Ground-state conditions on ⟨ZZ⟩ for the transverse-field Ising ferromagnet on the three-dimensional Lieb lattice, h = 2.5

Spins 1/2 with Pauli matrices X, Y, Z sit on the infinite three-dimensional Lieb lattice (a simple cubic lattice with an extra site on every bond). Its 3D cell has four sites (A, B1 to B3), and B1(0,1,0) is B1 shifted by (0,1,0) cells. Each cell's six bonds are equivalent, with J = −1: A–B1, A–B1(0,1,0), A–B2, A–B2(0,0,1), A–B3, A–B3(−1,0,0).
H = Σ J ZᵢZⱼ − h Σ Xᵢ counts each bond once, with h = 2.5. Bound z, the mean of ⟨ZZ⟩ over the bonds, from both sides, for every periodic state that has the least energy per site, e.

Bounds and ranges are rounded outwards (lower ends down, upper ends up). Widths and percentages come from the printed numbers.

Let z be the mean of ⟨ZZ⟩ over the bonds and x(A), x(B) those of ⟨X⟩ over each letter's sites. Then e = −1.5 z − 0.625 x(A) − 1.875 x(B). A ground state is stationary, ⟨[H, O]⟩ = 0 for any local O. It is also stable, ⟨P†[H, P]⟩ ≥ 0, as no local operator P can lower its energy (Bratteli–Kishimoto–Robinson). Both conditions are linear in the state, so they survive averaging over symmetries.

Call A site 0 and its neighbours B1, B2, B3, B1(0,1,0), B2(0,0,1), B3(−1,0,0) sites 1 to 6. Then
  [H, Z₀]/2i = 2.5 Y₀
  [H, Y₀]/2i = −2.5 Z₀ + X₀Z₁ + X₀Z₂ + X₀Z₃ + X₀Z₄ + X₀Z₅ + X₀Z₆
For P = aZ₀ + ibY₀, stability reads a²(2.5 x(A)) + 2ab(2.5) + b²(2.5 x(A) + 6z) ≥ 0 for all real a and b. So x(A) > 0 and, since |⟨ZZ⟩| ≤ 1, the determinant gives 2.5 x(A)² + 6x(A) ≥ 2.5. That alone proves x(A) ≥ 0.362.
Stationarity of Y₀Z₁, with equivalent strings merged, is
  x(A) + 2.5 ⟨Y₀Y₁⟩ − 2.5 z + 4⟨X₀Z₁Z₂⟩ + ⟨X₀Z₁Z₄⟩ = 0.

Any state bounds e from above. These repeat a unit along the given cell vectors, perhaps with commuting or disjoint gates on top, so that interval arithmetic can evaluate them on the infinite lattice.
optimized unit | repeated by | e ≤
four unentangled spins | (1,0,0) (0,1,0) (0,0,1) | −2.6012
four spins with 6 commuting gates exp(−iθSᶻSᶻ), one a bond, in local axes | (1,0,0) (0,1,0) (0,0,1) | −2.6488
one 16-site cluster | (1,1,−1) (1,0,1) (1,−1,−1) | −2.6309
one 16-site cluster joined by four 4-site gates | (1,1,1) (1,1,−1) (1,−1,1) | −2.6556

The matrix ⟨P†Q⟩ over any list of operators is positive semidefinite in every state. A ground state averaged over symmetries keeps its energy, so entries can be equated under translations and 48 point operations, and many vanish or coincide by spin symmetries and time reversal. Optimizing over the remaining entries, or moments, is a semidefinite program, whose dual certificate is verified in interval arithmetic. Lists are centred on A and B1, with 1 included, and reach is the sum of an operator's sites' distances from the centre, in bonds. This positivity uses X, Y, Z to reach 3 (129+69); H's own bond strings to reach 5 (42+22); other Pauli strings on bonds to reach 3 (96+96); products of spins two steps apart to reach 2 (189+99). Stability uses X, Y, Z to reach 3 (129+69); bond strings to reach 1 (54+18). The equations come from those short products O of two listed operators whose commutator needs no new moment. Each row minimizes and maximizes z, and also e where no trial energy is assumed.
row | constraints | moments | equations | z | width, of the possible 2 | e | seconds for z
1 | positivity, and e at most the unentangled state's | 1052 | 0 | 0.085 to 0.599 | 26% | ≥ −2.6695 | 6
2 | positivity, and e at most the best trial state's | 1052 | 0 | 0.183 to 0.444 | 13% | ≥ −2.6695 | 7
3 | positivity and stationarity, with no trial state | 1052 | 58 | −0.605 to 0.605 | 61% | −2.6690 to 2.6690 | 6
4 | row 3, and stability for P on one site | 1052 | 58 | 0.166 to 0.446 | 14% | −2.6690 to −2.5165 | 8
5 | row 3, and stability for sums of one-site operators | 1100 | 81 | 0.209 to 0.391 | 9.1% | −2.6681 to −2.6016 | 8
6 | row 5, with bond strings in those sums | 1238 | 129 | 0.215 to 0.334 | 6.0% | −2.6681 to −2.6519 | 15
7 | row 6 without stationarity | 1238 | 0 | 0.209 to 0.354 | 7.3% | −2.6694 to −2.6501 | 11
8 | row 6, and e at most the best trial state's | 1238 | 129 | 0.215 to 0.334 | 6.0% | ≥ −2.6681 | 13
9 | row 8 with longer lists | 3338 | 457 | 0.219 to 0.328* | 5.5% | ≥ −2.6646 | 120

A * marks a valid bound from a solve that stopped short. Row 9 takes X, Y, Z to reach 4 (183+207); other Pauli strings on bonds to reach 5 (336+176) for positivity and X, Y, Z to reach 4 (183+207); bond strings to reach 3 (108+108) for stability. The trial energy alone (row 2) leaves a window of 0.261, stability and stationarity alone (row 6) leave 0.119, and together (row 8) they leave 0.119. With no wavefunction at all, the conditions prove e ≤ −2.6519, which beats the unentangled state but not the best one.

The rows' certificates aren't printed. Row 9 gives the best lower bound on e, and a trial state the best upper one. So −2.6646 ≤ e ≤ −2.6556, which is 0.0544 to 0.0634 below the unentangled state's −2.6012. Quantum Monte Carlo on 864 sites at temperature 1/10 gives an uncertified −2.6602 ± 0.0007.
The result is 0.219 ≤ z ≤ 0.328, from row 9. The unentangled state has 0.420, which is ruled out, and the best trial state has 0.292. Row 8 also bounds other symmetry-averaged means:
mean | proved range
x(A) | 0.755 to 0.877
x(B) | 0.900 to 0.953
ZZ on A–A(1,0,0) (2 steps apart) | 0.056 to 0.344
ZZ on A–B1(1,0,0) (3 steps apart) | 0.007 to 0.228
ZZ on A–B1(0,−1,0) (3 steps apart) | −0.011 to 0.236
ZZ on A–A(1,1,0) (4 steps apart) | −0.036 to 0.346

At other fields, row 6 needs no trial state to give:
h | z | e | width of e's range, relative to its lower end
1 | 0.374 to 0.875 | −1.7015 to −1.2889 | 24%
1.5 | 0.330 to 0.737 | −1.9403 to −1.7290 | 11%
2 | 0.268 to 0.555 | −2.2631 to −2.1845 | 3.5%
3 | 0.177 to 0.195 | −3.1311 to −3.1281 | 0.096%
3.5 | 0.150 to 0.154 | −3.6105 to −3.6095 | 0.028%
4.5 | 0.114 to 0.116 | −4.5848 to −4.5845 | 0.0065%